A waveguide of width 3 with three bulges

x | 0 | 2 | 4 | 7 | 13 | 16 | 20 | 26 | 28 | 31 | 37
ceiling | 3 | 5 | 2 | 0 | 2 | 2 | 0 | 0 | 4 | 6 | 2
floor | 0 | −1 | −2 | −1 | −2 | −3 | −2 | −1 | 0 | 1 | −1

Two hard walls run straight between these heights, and level beyond them. Bound the eigenvalues λₙ of −∇² below the continuum.

Bounds are rounded outwards (lower ones down, upper ones up), and all levels with the potential V are rounded down. Gaps and percentages come from the printed numbers, and those over 300% keep two significant digits.

The continuum's edge is π²/9 = 1.096623. A cross-section of width w costs at least V = π²/w², so the lowest level of −f″ + Vf is a lower bound. Trial states f(x) times the local transverse ground state instead see W = V + (π²(a² + ab + b²)/3 + (a − b)²/4)/w², where a and b are the floor's and ceiling's slopes. So every level of −f″ + Wf is an upper bound (Born–Huang).

x | w | a, b | Ww²
0 to 2 | 3 to 6 | −1/2, 1 | 5π²/4 + 9/16 = 12.90
2 to 4 | 6 to 4 | −1/2, −3/2 | 25π²/12 + 1/4 = 20.81
4 to 7 | 4 to 1 | 1/3, −2/3 | 10π²/9 + 1/4 = 11.22
7 to 13 | 1 to 4 | −1/6, 1/3 | 37π²/36 + 1/16 = 10.21
13 to 16 | 4 to 5 | −1/3, 0 | 28π²/27 + 1/36 = 10.26
16 to 20 | 5 to 2 | 1/4, −1/2 | 17π²/16 + 9/64 = 10.63
20 to 26 | 2 to 1 | 1/6, 0 | 109π²/108 + 1/144 = 9.968
26 to 28 | 1 to 4 | 1/2, 2 | 11π²/4 + 9/16 = 27.70
28 to 31 | 4 to 5 | 1/3, 2/3 | 34π²/27 + 1/36 = 12.46
31 to 37 | 5 to 3 | −1/3, −2/3 | 34π²/27 + 1/36 = 12.46

At the energy edge − κ², the solution that decays on the left starts with f′/f = κ. By Sturm, a level lies lower exactly if f has a node or ends with f′/f < −κ. In unit steps, integrate with each step's least V at κ = 0.75, and with its largest W at κ = 0.59. The integration carries unrounded values.

to x | w there | least V | f′/f | largest W | f′/f
1 | 9/2 | 0.487 | 0.399 | 1.433 | 0.776
2 | 6 | 0.274 | 0.079 | 0.637 | 0.366
3 | 5 | 0.274 | −0.190 | 0.832 | 0.330
4 | 4 | 0.395 | −0.419 | 1.301 | 0.624
5 | 3 | 0.617 | −0.572 | 1.246 | 0.685
6 | 2 | 1.097 | −0.186 | 2.804 | 1.377
7 | 1 | 2.467 | 1.182 | 11.216 | 3.231
8 | 3/2 | 4.386 | 1.944 | 10.206 | 3.076
9 | 2 | 2.467 | 1.419 | 4.536 | 1.964
10 | 5/2 | 1.579 | 1.066 | 2.552 | 1.378
11 | 3 | 1.097 | 0.811 | 1.633 | 0.996
12 | 7/2 | 0.806 | 0.608 | 1.134 | 0.710
13 | 4 | 0.617 | 0.432 | 0.833 | 0.469
14 | 13/3 | 0.526 | 0.296 | 0.641 | 0.241
15 | 14/3 | 0.453 | 0.163 | 0.547 | 0.019
16 | 5 | 0.395 | 0.014 | 0.471 | −0.281
17 | 17/4 | 0.395 | −0.130 | 0.588 | −0.641
18 | 7/2 | 0.546 | −0.135 | 0.868 | −1.375
19 | 11/4 | 0.806 | 0.130 | 1.405 | node
20 | 2 | 1.305 | 0.679 | 2.657 | –
21 | 11/6 | 2.467 | 1.332 | 2.966 | –
22 | 5/3 | 2.936 | 1.539 | 3.588 | –
23 | 3/2 | 3.553 | 1.731 | 4.430 | –
24 | 4/3 | 4.386 | 1.958 | 5.607 | –
25 | 7/6 | 5.552 | 2.237 | 7.323 | –
26 | 1 | 7.251 | 2.590 | 9.968 | –
27 | 5/2 | 1.579 | 1.144 | 27.704 | –
28 | 4 | 0.617 | 0.579 | 4.433 | –
29 | 13/3 | 0.526 | 0.361 | 0.779 | –
30 | 14/3 | 0.453 | 0.203 | 0.663 | –
31 | 5 | 0.395 | 0.047 | 0.572 | –
32 | 14/3 | 0.395 | −0.095 | 0.572 | –
33 | 13/3 | 0.453 | −0.197 | 0.663 | –
34 | 4 | 0.526 | −0.257 | 0.779 | –
35 | 11/3 | 0.617 | −0.235 | 0.926 | –
36 | 10/3 | 0.734 | −0.061 | 1.121 | –
37 | 3 | 0.888 | 0.271 | 1.384 | –

The first ends above −0.75 with no node, so no level is below 0.5341. The second has a node, so λ₁ ≤ 0.7486. These and finer steps give these levels, where with V only the first is a bound:

step | levels with V | with W
1 | 0.5456, 0.5467, 0.5828, 0.8448, 0.9579, 1.0834 | 0.7389, 0.7822, 1.09503
1/4 | 0.5733, 0.6121, 0.6214, 0.8929, 1.0311 | 0.6797, 0.7364, 0.9389
1/32 | 0.5825, 0.6344, 0.6361, 0.9082, 1.0553 | 0.6650, 0.7250, 0.8980, 1.08941

Cutting off a lead 1.5 widths down with a Robin wall of coefficient κ leaves a tail that costs at least its threshold minus κ². So λₙ is at least the smaller of that and the cut region's n-th level, which finite elements bound by Lehmann–Goerisch. The same functions, with tails that decay at the rate κ, give upper bounds. Binding is the edge minus the upper bound.

n | κ | lower | upper | binding/edge | gap/binding
1 | 0.6616 | 0.658767 | 0.658769 | 39.9% | 0.00046%
2 | 0.6444 | 0.681202 | 0.681205 | 37.9% | 0.00072%
3 | 0.5468 | 0.797505 | 0.797508 | 27.3% | 0.0010%
4 | 0.2118 | 1.05173 | 1.05174 | 4.09% | 0.022%
5 | 0.1161 | 1.08312 | 1.08313 | 1.23% | 0.074%

Neumann cuts at x = 0 and 37 leave level 6 at or above 1.319, so exactly five levels lie below the edge. Of the binding energies of the first five, in steps of 1/32, V gives 117%, 111%, 154%, 420% and 310%, and W gives 99%, 89%, 66%, 16% and nothing.